Bounds on the magnetization curve of the spin-1/2 Heisenberg antiferromagnet on the checkerboard lattice, J = (1, 1/4)

Spins 1/2 sit on the infinite checkerboard lattice (a square lattice with both diagonals in every other square). Its 2D cell has two sites (A1, A2), and A2(1,0) is A2 shifted by (1,0) cells. Each cell's six bonds form two symmetry classes:
class 1, J₁ = 1: A1–A2, A1–A2(1,0), A1–A2(0,1), A1–A2(1,1) (making a connected net)
class 2, J₂ = 1/4: A1–A1(0,1), A2–A2(1,0) (making chains)
H = Σ J Sᵢ·Sⱼ − h Σ Sᶻᵢ counts each bond once, with ħ = 1. Bound the ground-state energy per site e at every h ≥ 0, and the field h* at which all spins become polarized.

Decimal bounds and ranges are rounded outwards (lower ends down, upper ends up). Gaps and the trial energy's size come from the rounded bounds.

Let c₁, c₂ be the mean of ⟨S·S⟩ over each class, and m that of ⟨Sᶻ⟩. Then e = 2c₁ + (1/4)c₂ − hm. A piece with total spin T has Tᶻ ≤ T, so any rising line under its levels, plotted against T, is an operator inequality in Tᶻ. Averaged over the piece's symmetry copies, it holds for these means in any state. S₁, S₂, … are a piece's spins as listed, and a sum of spins shares its letter with its quantum number.

The bond A1–A2 has levels −3/4, 1/4 at T = 0, 1, so c₁ ≥ max[−3/4, 2m − 3/4].
The bond A1–A1(0,1) likewise gives c₂ ≥ max[−3/4, 2m − 3/4].
(a) On the triangle {A1, A2, A1(0,−1)}, T = S₁+S₂+S₃ gives S₁·S₂ + S₁·S₃ + S₂·S₃ = (1/2)T(T+1) − 9/8. Its lowest level for each T is −3/4, 3/4 at T = 1/2, 3/2, and Tᶻ averages to 3m. So
  2c₁ + c₂ ≥ max[−3/4, (9/2)m − 3/2].
(b) On the square {A1, A1(1,0), A2(1,0), A2(1,1)} (opposite corners first), K = S₁+S₂, L = S₃+S₄ and T = K+L give K·L = (1/2)T(T+1) − (1/2)L(L+1) − (1/2)K(K+1). Its lowest level for each T is −2, −1, 1 at T = 0, 1, 2, and Tᶻ averages to 4m. So
  4c₁ ≥ max[−2, 4m − 2, 8m − 3].
(c) On the bow tie {A1, A2, A2(1,0), A2(0,1), A2(1,1)}, K = S₂+S₃, L = S₄+S₅, M = K+L and T = S₁+M give 2S₁·M + S₄·S₅ + S₂·S₃ = T(T+1) − M(M+1) + (1/2)L(L+1) + (1/2)K(K+1) − 9/4. Its lowest level for each T is −5/2, −5/2, 5/2 at T = 1/2, 3/2, 5/2, and Tᶻ averages to 5m. So
  8c₁ + 2c₂ ≥ max[−5/2, 25m − 10].

Minimizing e under these, with c₁ ≤ 1/4, c₂ ≤ 1/4 and |m| ≤ 1/2, gives a broken line:
h | optimal c₁, c₂ | optimal m | e ≥
0 to 1 | −3/8, 1/4 | 1/8 | −11/16 − (1/8)h
1 to 21/8 | −4/13, −1/52 | 5/26 | −129/208 − (5/26)h
21/8 to 33/8 | −1/4, 1/8 | 1/4 | −15/32 − (1/4)h
above 33/8 | 1/4, 1/4 | 1/2 | 9/16 − (1/2)h
As e is concave in h, and its slope is at least −1/2, only the corners need proof, each by a positive combination of the inequalities:
  h = 0: e = (1/4)(−c₂) + (1/2)(4c₁ + c₂) ≥ −1/16 − 5/8 = −11/16
  h = 1: e = (c₁ − m) + (1/4)(4c₁ + c₂) ≥ −1/2 − 5/16 = −13/16
  h = 21/8: e = (1/8)(4c₁ + 2c₂ − 9m) + (3/2)(c₁ − m) ≥ −3/8 − 3/4 = −9/8
  h = 33/8: e = (3/2)(c₁ − 2m) + (1/8)(4c₁ + 2c₂ − 9m) ≥ −9/8 − 3/8 = −3/2

Trial states give upper bounds. In the cone state the spins have azimuth 0° at A1, 180° at A2 in every cell, and one polar angle θ. So e ≤ −(7/16) sin²θ + (9/16) cos²θ − (1/2)h cos θ, which is least at cos θ = (1/4)h, up to 1.
State 1 has A1 down and the rest up: c₁ = −1/4, c₂ = 1/4 and m = 0, so e ≤ −7/16.
State 2 has all spins up: c₁ = 1/4, c₂ = 1/4 and m = 1/2, so e ≤ 9/16 − (1/2)h.

The pieces are added one at a time below. Gaps are relative to 0.437, the size of the trial energy at h = 0. The last column is what the inequalities allow once e is at most the trial energy, before that is rounded.
h | e ≥ from bonds | with (a) | with (b) | with (c) | e ≤ | gap | m over its saturated value
0 | −1.688 | −0.938 | −0.938 | −0.688 | −0.437 (state 1) | 57% | ≤ 0.52
1 | −1.688 | −1.063 | −0.938 | −0.813 | −0.500 (cone) | 72% | ≤ 0.64
2 | −1.688 | −1.188 | −1.021 | −1.005 | −0.687 (cone) | 73% | ≤ 0.77
3 | −1.688 | −1.313 | −1.219 | −1.219 | −1.000 (cone) | 50% | 0.20 to 0.89
4 | −1.688 | −1.480 | −1.469 | −1.469 | −1.437 (state 2) | 7.3% | 0.45 to 1.00

Above h = 33/8 the lower bound equals the polarized state's energy, so h* ≤ 33/8. The cone is lower than that state up to h = 4. So 4.000 ≤ h* ≤ 4.125.